Three qubits on a triangle with XX coupling, and one mode with bond coupling

With Pauli matrices X, Y, Z and an untruncated oscillator a, in units of a's quantum,
H = 0.25(Z₁ + Z₂) + 0.5Z₃ + 0.5(X₁X₂ + X₁X₃ + X₂X₃) + a†a + 0.5(X₁X₂ − X₂X₃)(a + a†).
Bound the ground energy E from below, by sums of squares and by constraints on the ground state's moments.

Bounds are rounded outwards (lower ones down, upper ones up). Gaps and percentages come from the printed numbers, unless stated otherwise.

H is real and commutes with Z₁Z₂Z₃. A Ritz state with up to 12 quanta gives E ≤ −1.7685253, which is S ≈ 0.476 below the uncoupled level at −1.2921. Dropping the square A†A with A = 0.5(X₁X₂ − X₂X₃) + a leaves −0.5 + 0.25(Z₁ + Z₂) + 0.5Z₃ + 0.5(X₁X₂ + X₂X₃) + X₁X₃, so E ≥ −2.0424, a gap of 0.58 S.

Any other squares A†A may be dropped too, if what remains acts on the qubits alone. Letting A combine a, a† and qubit operators of the same symmetry gives −1.8198, closing 81% of that gap. Further terms in A, the best pair first, with the runners-up in brackets:
X₁X₃a and X₁X₃a†: −1.7789, 96% closed (in their place, the pair with Z₂a would reach about −1.7877 and that with Z₁Z₃a −1.7877).
Y₂Y₃a and Y₂Y₃a†: −1.7716, 99% closed (in their place, the pair with iX₁Y₂Z₃a would reach about −1.7716 and that with iY₁X₂a −1.7716).
Z₁a and Z₁a†: −1.76905, 99.8% closed (in their place, the pair with iY₁X₃a would reach about −1.76905 and that with Z₂Z₃a −1.76905).

Pruned and rounded, such a certificate is H = R + Σ Qᵢⱼvᵢ†vⱼ, with Q positive semidefinite and given by its lower triangle:
v = (X₁X₂, iY₁X₂, iY₁X₃, X₂X₃, iX₂Y₃, iX₁Y₂Z₃, a, a†, X₁X₃a, X₁X₃a†),
Q = [0.239; −0.035, 0.009; 0.029, −0.007, 0.006; −0.251, 0.039, −0.032, 0.27; 0.13, −0.029, 0.024, −0.142, 0.108; 0.103, −0.023, 0.019, −0.112, 0.084, 0.068; 0.255, −0.035, 0.029, −0.254, 0.128, 0.102, 0.37; 0.15, −0.035, 0.029, −0.165, 0.128, 0.102, 0.139, 0.157; −0.227, 0.031, −0.026, 0.254, −0.114, −0.09, −0.137, −0.137, 0.349; 0.146, −0.031, 0.026, −0.159, 0.114, 0.09, 0.137, 0.137, −0.139, 0.124].
Expanding reproduces H's terms with oscillators, for example:
X₁X₂a: 0.255 + 0.15 + 0.254 − 0.159 = 0.5
X₂X₃a: −0.227 + 0.146 − 0.254 − 0.165 = −0.5
a†a: 0.37 + 0.157 + 0.349 + 0.124 = 1
Z₁a: 0.026 − 0.026 = 0
iY₁X₂a: 0.035 − 0.035 = 0
iY₁X₃a: −0.029 + 0.029 = 0
iX₂Y₃a: −0.128 + 0.128 = 0
Y₂Y₃a: −0.09 + 0.09 = 0
X₁X₂Z₃a: 0.114 − 0.114 = 0
iX₁Y₂Z₃a: −0.102 + 0.102 = 0
What remains is R = −0.981 + 0.18Z₁ + 0.25Z₂ + 0.216Z₃ + 0.5X₁X₂ + 0.728X₁X₃ + 0.058Y₁Y₃ + 0.514X₂X₃ + 0.206Z₂Z₃ + 0.168X₁Z₂X₃ + 0.058Z₁X₂X₃ + 0.038Z₁Y₂Y₃ + 0.046Z₁Z₂Z₃, whose lowest eigenvalue gives E ≥ −1.832. This short version closes 77% of the first gap.

Allowing every A that is linear in the oscillator is the same as minimizing ⟨H⟩ over moments of degree 2 with all ⟨A†A⟩ ≥ 0, and gives −1.76898. An eigenstate also has ⟨[H, O]⟩ = 0, which that optimum violates. Of the most violated cases, these four gain most, with shares from unrounded bounds:
[H, Z₃a] = 0.5iX₂Y₃ − 0.5X₁X₂Z₃ − Z₃a − i(X₁Y₃a + X₂Y₃a) + i(X₂Y₃a² + X₂Y₃a†a) has the mean −0.018. Imposed alone, it closes 27% of what is left.
[H, Z₁Z₂a] = 0.5Y₁Y₂ + 0.5iZ₁Y₂X₃ − Z₁Z₂a − i(Y₁Z₂X₃a + Z₁Y₂X₃a) + i(Z₁Y₂X₃a² + Z₁Y₂X₃a†a) has the mean 0.018. Imposed alone, it closes 27% of what is left.
[H, Z₂Z₃a] = −0.5Y₂Y₃ − 0.5iX₁Y₂Z₃ − Z₂Z₃a − i(X₁Y₂Z₃a + X₁Z₂Y₃a) − i(X₁Y₂Z₃a² + X₁Y₂Z₃a†a) has the mean 0.019. Imposed alone, it closes 22% of what is left.
[H, Z₁a] = −0.5iY₁X₂ + 0.5Z₁X₂X₃ − Z₁a − i(Y₁X₂a + Y₁X₃a) − i(Y₁X₂a² + Y₁X₂a†a) has the mean −0.019. Imposed alone, it closes 22% of what is left.
A ground state has ⟨O†[H, O]⟩ ≥ 0 as well, since O cannot lower its energy. One case limits the fourth moment:
O = a²: ⟨X₁X₂a†²a − X₂X₃a†²a + 2a†²a²⟩ ≤ 0.

In the table O runs over the products whose commutator fits the degree, and ⟨Oᵢ†[H, Oⱼ]⟩ is a positive matrix. A row keeps the bound from a subset of its constraints if that came out higher.
constraints | moments | lower bound | gap/S | time
degree 2: squares | 103 | −1.76898 | 9.6e-4 | 30 ms
and [H, O] | 103 | −1.768575 | 1.0e-4 | 40 ms
and O†[H, O] | 103 | −1.768575* | 1.0e-4 | 0.3 s
degree 4: squares alone | 251 | −1.76897 | 9.3e-4 | 0.3 s
and O†[H, O] for O = a² | 251 | −1.768546 | 4.3e-5 | 0.2 s
and [H, O] | 251 | −1.7685285 | 6.7e-6 | 0.2 s
and O†[H, O] | 251 | −1.7685285* | 6.7e-6 | 4 s
*Proved, but the solver was too inaccurate to tell whether these constraints give more.
Squares of degree 4 alone gain nothing beyond numerical accuracy, as their quartic terms cannot cancel. The solver's residuals are bounded with the ground state's ‖aᵏψ‖ ≤ 1, which follows from taking those powers for O. Maximizing ⟨H⟩ under the last row's constraints gives E ≤ −1.7685153 with no trial state.

With ⟨H⟩ held below the Ritz bound, the sixth row encloses these moments of the equal mixture of ground states:
moment | first row's optimum (uncertified) | proved
⟨Z₁⟩ | −0.438 | [−0.4409, −0.4406]
⟨Z₂⟩ | −0.448 | [−0.4491, −0.4489]
⟨Z₃⟩ | −0.580 | [−0.5801, −0.5799]
⟨X₁X₂⟩ | −0.357 | [−0.3568, −0.3558]
⟨X₁X₃⟩ | −0.733 | [−0.7297, −0.7295]
⟨X₂X₃⟩ | 0.166 | [0.1619, 0.1629]
⟨X₁X₂a⟩ | −0.715 | [−0.7098, −0.7096]
⟨X₂X₃a⟩ | 0.659 | [0.6573, 0.6574]
⟨a²⟩ | 0.687 | [0.6834, 0.6836]